Band bottom of a simple cubic array of quantum dots with space group Pm3̄m

A particle in the infinite continuum has H = −∇²/(4π²) + V. The cell is spanned by perpendicular vectors of length 1. With centres in fractional coordinates, V = −0.8 in a ball of radius 0.38 centred at (0, 0, 0); V = −1.5 in a ball of radius 0.19 centred at (1/2, 1/2, 1/2); and V = 0 elsewhere. Bound its least energy E₀.

Bounds are rounded outwards (lower ones down, upper ones up), and each term in a sum's upper bound is rounded up. Percentage widths come from the printed numbers.

The balls fill f = (4π/3)×0.38³ ≈ 0.229847 and (4π/3)×0.19³ ≈ 0.028731 of the cell. So ⟨V⟩ ≈ −0.226974, its variance is σ² ≈ 0.16023, and −1.5 ≤ E₀ ≤ −0.2269. Wave vectors are listed in the reciprocal basis, so exp(2πi G·r) is periodic for integers G = (h, j, l), and |G|² = h² + j² + l². The ground state is periodic, and every wave but the constant has kinetic energy t = |G|² ≥ 1. Temple's bound fails, since 1 − 1.5 doesn't exceed ⟨V⟩. Capping all those t at 1 lowers H to 1 + V minus the projector on the constant. So E is a lower bound if 1 + V − E is positive, with harmonic mean at least 1. At E = −0.6119 that mean is 1/(0.229847/0.8119 + 0.028731/0.1119 + 0.741422/1.6119) ≈ 1.00018.

The Fourier coefficients are V(G) = Σ V f F S, where F = 3(sin x − x cos x)/x³ at x = 2π|G| × radius, and S is the mean of exp(−2πi G·r) over the centres. Let w sum |V(G)|² over a set of equivalent G, so that by Parseval the w total σ². Off the constant, H ≥ t − 1.5, so by the Schur complement any E below −0.5 with Σ w/(t − 1.5 − E) ≤ ⟨V⟩ − E is a lower bound. Try E = −0.5806, with F and w calculated from unrounded values:

G | count | t | x | F | S | w | w/(t − 0.9194) ≤
(1, 0, 0) | 6 | 1 | 2.39, 1.19 | 0.535, 0.865 | 1, −1 | 0.0223438 | 0.27722
(1, 1, 0) | 12 | 2 | 3.38, 1.69 | 0.238, 0.742 | 1, 1 | 0.068795 | 0.06367
(1, 1, 1) | 8 | 3 | 4.14, 2.07 | 0.060, 0.633 | 1, −1 | 0.002103 | 0.00102
(2, 0, 0) | 6 | 4 | 4.78, 2.39 | −0.036, 0.535 | 1, 1 | 0.00163 | 0.00053
(2, 1, 0) | 24 | 5 | 5.34, 2.67 | −0.078, 0.447 | 1, −1 | 0.02699 | 0.00662
(2, 1, 1) | 24 | 6 | 5.85, 2.92 | −0.086, 0.368 | 1, 1 | 1.95×10⁻⁷ | 0.00001
(2, 2, 0) | 12 | 8 | 6.75, 3.38 | −0.054, 0.238 | 1, 1 | 8.95×10⁻⁷ | 0.00001
(3, 0, 0) | 6 | 9 | 7.16, 3.58 | −0.031, 0.184 | 1, −1 | 0.00111 | 0.00014
(2, 2, 1) | 24 | 9 | 7.16, 3.58 | −0.031, 0.184 | 1, −1 | 0.00445 | 0.00056

The remaining 0.03281, or 20% of σ², has t ≥ 10 and adds at most 0.00362. The total, 0.35340, is under ⟨V⟩ − E ≥ 0.35362, so E₀ ≥ −0.5806, which beats −0.6119.

Now keep all waves below t = Λ, and write [g] for a function's matrix in them. Schur's bound subtracts ([V²] − [V]²)/(Λ − 1.5 − E) from [V]. Capping the kinetic energy at Λ replaces [V] by [1/(Λ + V − E)]⁻¹ − Λ + E, since a positive g is at least [1/g]⁻¹. Either way, E is a lower bound if t plus that matrix has no eigenvalue below E.

waves | Λ | Ritz (upper) | Schur | capped | width/(⟨V⟩ − E₀) | time
1 | 1 | −0.22 | −0.79 | −0.62 | 510% | 6 ms
19 | 3 | −0.298 | −0.336 | −0.325 | 34% | 6 ms
57 | 6 | −0.3036 | −0.3130 | −0.3113 | 9.8% | 13 ms
147 | 11 | −0.3046 | −0.3082 | −0.3079 | 4.2% | 44 ms
389 | 21 | −0.3051 | −0.3066 | −0.3065 | 1.8% | 0.3 s
1021 | 40 | −0.30546 | −0.30596 | −0.30595 | 0.62% | 3.1 s

So −0.30595 ≤ E₀ ≤ −0.30546. The table's percentages take ⟨V⟩ − E₀ as 0.078486. From 147 waves on, the width falls about as Λ^−1.5. The Ritz state has kinetic energy 0.090, and 43% and 3.5% of its weight in the two sets of balls, which fill 23% and 2.9%.

Second-order perturbation theory has Σw/t ≈ 0.02234 + 0.03440 + 0.00070 + 0.00041 + 0.00540 + 3×10⁻⁸ + 1×10⁻⁷ + 0.00012 + 0.00049, plus at most 0.00329. Its energy, in [−0.2942, −0.2908], is provably too high.

At other strengths:

V scaled by | ⟨V⟩ | capped, one wave | E₀ from 389 waves
−1 | 0.2270 | 0.1281 | [0.1742, 0.1753]
0.25 | −0.0567 | −0.0685 | [−0.06107, −0.06098]
1 | −0.2270 | −0.6119 | [−0.3065, −0.3051]
4 | −0.9079 | −5.0361 | [−2.480, −2.391]